Barta bounds for the 3dπ level of AlN¹⁹⁺ at R = 0.8

An electron in ℝ³ has H = −½Δ − 13/r_A − 7/r_B in atomic units, with A and B fixed 0.8 apart. With ξ = (r_A+r_B)/0.8 and η = (r_B−r_A)/0.8, 3dπ is ρe^(iφ)f(ξ)g(η), in cylindrical ρ and φ, where f has no node and g has one node. We enclose its energy E without any integral.

Bounds are rounded outwards (lower ones down, upper ones up). Gaps come from the printed bounds.

For E = −(25/8)p², 2r_Ar_B(H−E) acts on fg as the sum of
X = −(ξ²−1)∂² − 4ξ∂ + p²(ξ²−1) − 16ξ and Y = −(1−η²)∂² + 4η∂ + p²(1−η²) − 4.8η.
X's lowest eigenvalue α and Y's second β grow with p and cancel at 3dπ, so α + β ≥ 0 at some p proves E ≥ −(25/8)p². Barta's inequality, applied between the nodes, keeps them within the ranges of Xf/f and Yg/g for trial functions with the right numbers of nodes. These ratios have poles unless Xf and Yg vanish at the nodes.

From below, take p = 2.568, t = (ξ−1)/(ξ+1) in [0,1), and f = (ξ+1)^(1.116) e^(−2.568ξ)h(t). Then Xf/f has the term (5.136×3.116 − 16)ξ ≥ 0.003776, and the rest is −7.9638 − 2.3615t − [t(1−t)²h″ + (2 − 10.04t − 2.232t²)h′]/h. Put h = exp(∫v dt) with v = 0.218. That makes the rest
−8.3998 − 0.2203t + 0.5816t² − 0.0475t³,
whose turning and end values are −8.3998 at t = 0, −8.4210 at 0.19 and −8.0859 at 1. Adding the ξ term's 0.003776, α ≥ −8.418.
Put g = (η−0.455)exp(∫v dη) with v = ℓ + (η−0.455)(0.817 − 0.201η), where ℓ ≈ 1.1476 has the least degree that makes Yg vanish at 0.455. Then Yg/g = 6.5946 − 4.8η − 6.5946η² − (1−η²)(1.5104 + 1.0076η + 0.5134η² − 0.3652η³ + 0.0404η⁴) + 4η(0.7758 + 0.9085η − 0.201η²) − (−3.4103 − 2.6972η − 1.634η² + 0.402η³), the last bracket coming from differentiating the factor (η−0.455). That is
8.4945 − 0.0071η − 0.3298η² + 0.1668η³ + 0.4730η⁴ − 0.3652η⁵ + 0.0404η⁶,
whose turning and end values are 8.8836 at η = −1, 8.4337 at −0.56, 8.4946 at −0.01, 8.4415 at 0.65 and 8.4726 at 1. So β ≥ 8.433, α + β ≥ 0.015, and E ≥ −(25/8)(2.568)² ≥ −20.609. Here and below, coefficients are shown rounded, but each step and value uses the exact ones.

From above, take p = 2.54, and f = (ξ+1)^(1.14) e^(−2.54ξ)h(t). Then Xf/f has the term (5.08×3.14 − 16)ξ ≤ −0.0488, and the rest is −8.0712 − 2.4396t − [t(1−t)²h″ + (2 − 9.88t − 2.28t²)h′]/h. Put h = exp(∫v dt) with v = 0.2. That makes the rest
−8.4712 − 0.5036t + 0.536t² − 0.04t³,
whose turning and end values are −8.4712 at t = 0, −8.5940 at 0.50 and −8.4788 at 1. Adding the ξ term's −0.0488, α ≤ −8.520.
Put g = (η−0.45)exp(∫v dη) with v = ℓ + (η−0.45)(0.79 − 0.14η), where ℓ ≈ 1.1285 has the least degree that makes Yg vanish at 0.45. Then Yg/g = 6.4516 − 4.8η − 6.4516η² − (1−η²)(1.4506 + 1.0388η + 0.5112η² − 0.2388η³ + 0.0196η⁴) + 4η(0.7730 + 0.853η − 0.14η²) − (−3.4357 − 2.5371η − 1.58η² + 0.28η³)
= 8.4367 − 0.2096η − 0.5202η² + 0.4376η³ + 0.4916η⁴ − 0.2388η⁵ + 0.0196η⁶,
whose turning and end values are 8.4385 at η = −1, 8.3314 at −0.78, 8.4556 at −0.17, 8.2623 at 0.65 and 8.4168 at 1. So β ≤ 8.456, α + β ≤ −0.064, and E ≤ −(25/8)(2.54)² ≤ −20.16.

At p = 2.568, α's floor −8.418 becomes −10.33 without the coefficient 0.218. At p = 2.568, β's floor 8.433 becomes 7.26 with the node 0.455 at 0.405, 8.00 with the node 0.455 at 0.505, 4.12 without the coefficient 0.817 and 7.71 without the coefficient −0.201. Without (ξ+1)^(1.116), Xf/f would fall like −5.728ξ and give no bound.

Tuning p, the nodes and the polynomials in the two exponents, of the listed degrees in t and η, gives these bounds on E. It starts from a fit to the finite-difference results below. The slack is how far the floors lie under α and β at the true p.
degrees | lower | upper | gap/(−E) | slack under α, β | time
0, 1 | −33.2 | −17.2 | 78% | 2, 4 | 30 ms
0, 2 | −23.4 | −19.4 | 20% | 2, 0.3 | 70 ms
1, 3 | −20.58 | −20.30 | 1.4% | 0.006, 0.04 | 90 ms
1, 4 | −20.55 | −20.38 | 0.83% | 0.006, 0.02 | 80 ms
2, 5 | −20.5123 | −20.5070 | 0.026% | 0.0008, 0.001 | 0.1 s
3, 7 | −20.50891 | −20.50863 | 0.0014% | 5×10⁻⁶, 7×10⁻⁵ | 0.2 s
4, 9 | −20.508807 | −20.508780 | 0.00013% | <10⁻⁶, 8×10⁻⁶ | 0.2 s

Finite differences, uncertified, give E ≈ −20.5088 and α = −β ≈ −8.456, with g vanishing at η ≈ 0.456.